Extinction rate of a population with infection and drift

Each site of an infinite chain is empty (0) or holds a particle (1). Strings of adjacent sites change as follows:
1 → 0 at rate 1
10 → 11 and 01 → 11 at rate 0.25 each
01 → 10 at rate 0.75
Bound the gap α above the empty state: the supremum of the rates at which the mean particle number decays exponentially from every finite start.

Bounds are rounded outwards (lower ones down, upper ones up). Percentages come from the printed bounds.

Let [w] count the occurrences of a pattern w, with * for any site, and let a prime denote the expected rate of change. Empty sites can be eliminated, as in [10] = [1] − [11]. Then
[1]′ = −0.5[1] − 0.5[11]
[11]′ = 0.5[1] − 3.25[11] + 1.25[1*1] − 0.5[111]
[1*1]′ = 1.25[11] − 3.5[1*1] − 0.5[111] + 1.25[1**1] − [1*11] + 0.5[11*1]
[111]′ = 0.5[11] + 0.5[1*1] − 4.75[111] + 0.25[1*11] + [11*1] − 0.5[1111]

Lower bounds. These equations need not close. It is enough to find a combination F, at least a multiple of the particle number, with F′ ≤ −γF in every finite configuration; then α ≥ γ.
- F = [1] has F′ = −0.5[1] − 0.5[11]. On the configurations 1, 11, 101, 111, 1001, 1011, 1101, 1111, −F′/F is 0.50, 0.75, 0.50, 0.83, 0.50, 0.67, 0.67, 0.88. In general −F′ − 0.5F = 0.5[11] ≥ 0, so α ≥ 0.5.
- F = 5[1] − [11] = 4[1] + [01] has F′ = −3[1] + 0.75[11] − 1.25[1*1] + 0.5[111]. On the configurations 1, 11, 101, 111, 1001, 1011, 1101, 1111, −F′/F is 0.60, 0.58, 0.73, 0.63, 0.60, 0.68, 0.68, 0.66. In general −F′ − 0.58F = 0.015[1] + 0.085[010] + 1.25[101] + 0.665[111] ≥ 0, so α ≥ 0.58.
- F = 15[1] − 3[11] − [1*1] + [111] = 12[1] + 2[01] + [001] has F′ = −9[1] + 1.5[11] + 0.25[1*1] − 2.75[111] − 1.25[1**1] + 1.25[1*11] + 0.5[11*1] − 0.5[1111]. On the configurations 1, 11, 101, 111, 1001, 1011, 1101, 1111, −F′/F is 0.60, 0.61, 0.61, 0.68, 0.64, 0.62, 0.63, 0.72. In general −F′ − 0.6F = 0.3[11] + 0.35[101] + 2.5[111] + 1.25[1001] + 0.75[1101] ≥ 0, so α ≥ 0.6.

Upper bounds. Ending the process once its particles span more than 3 sites only speeds the decay. The shapes 1, 11, 101, 111 then have the generator G = [[−1.5,0.5,0,0], [2,−3.25,0.75,0.5], [2,0.75,−4.5,0.5], [0,2,1,−4.25]]. The vector f = (18, 24, 17, 19) has −Gf = (15, 19.75, 13, 15.75) ≤ 0.834f, so α ≤ 0.834. Widths 2, 4, 6, 9, 12 with f optimized give 1.05, 0.726, 0.648, 0.6219, 0.61815 (the last in 4 s).

An F with F′ ≥ −γF likewise gives α ≤ γ. Linear programs over the patterns up to each length, verified in integers, give:
length | α ≥ | α ≤ | seconds
1 | 0.500 | 1.00 | 0.2
2 | 0.594 | 0.797 | 0.2
3 | 0.6127 | 0.695 | 0.2
4 | 0.6164 | 0.654 | 0.2
5 | 0.61725 | 0.636 | 0.3
6 | 0.61746 | 0.6265 | 0.4
8 | 0.61752 | 0.6199 | 5

So 0.61752 ≤ α ≤ 0.61815, a width of 0.10% of the upper bound. Counts of single sites reach 81% of the upper bound.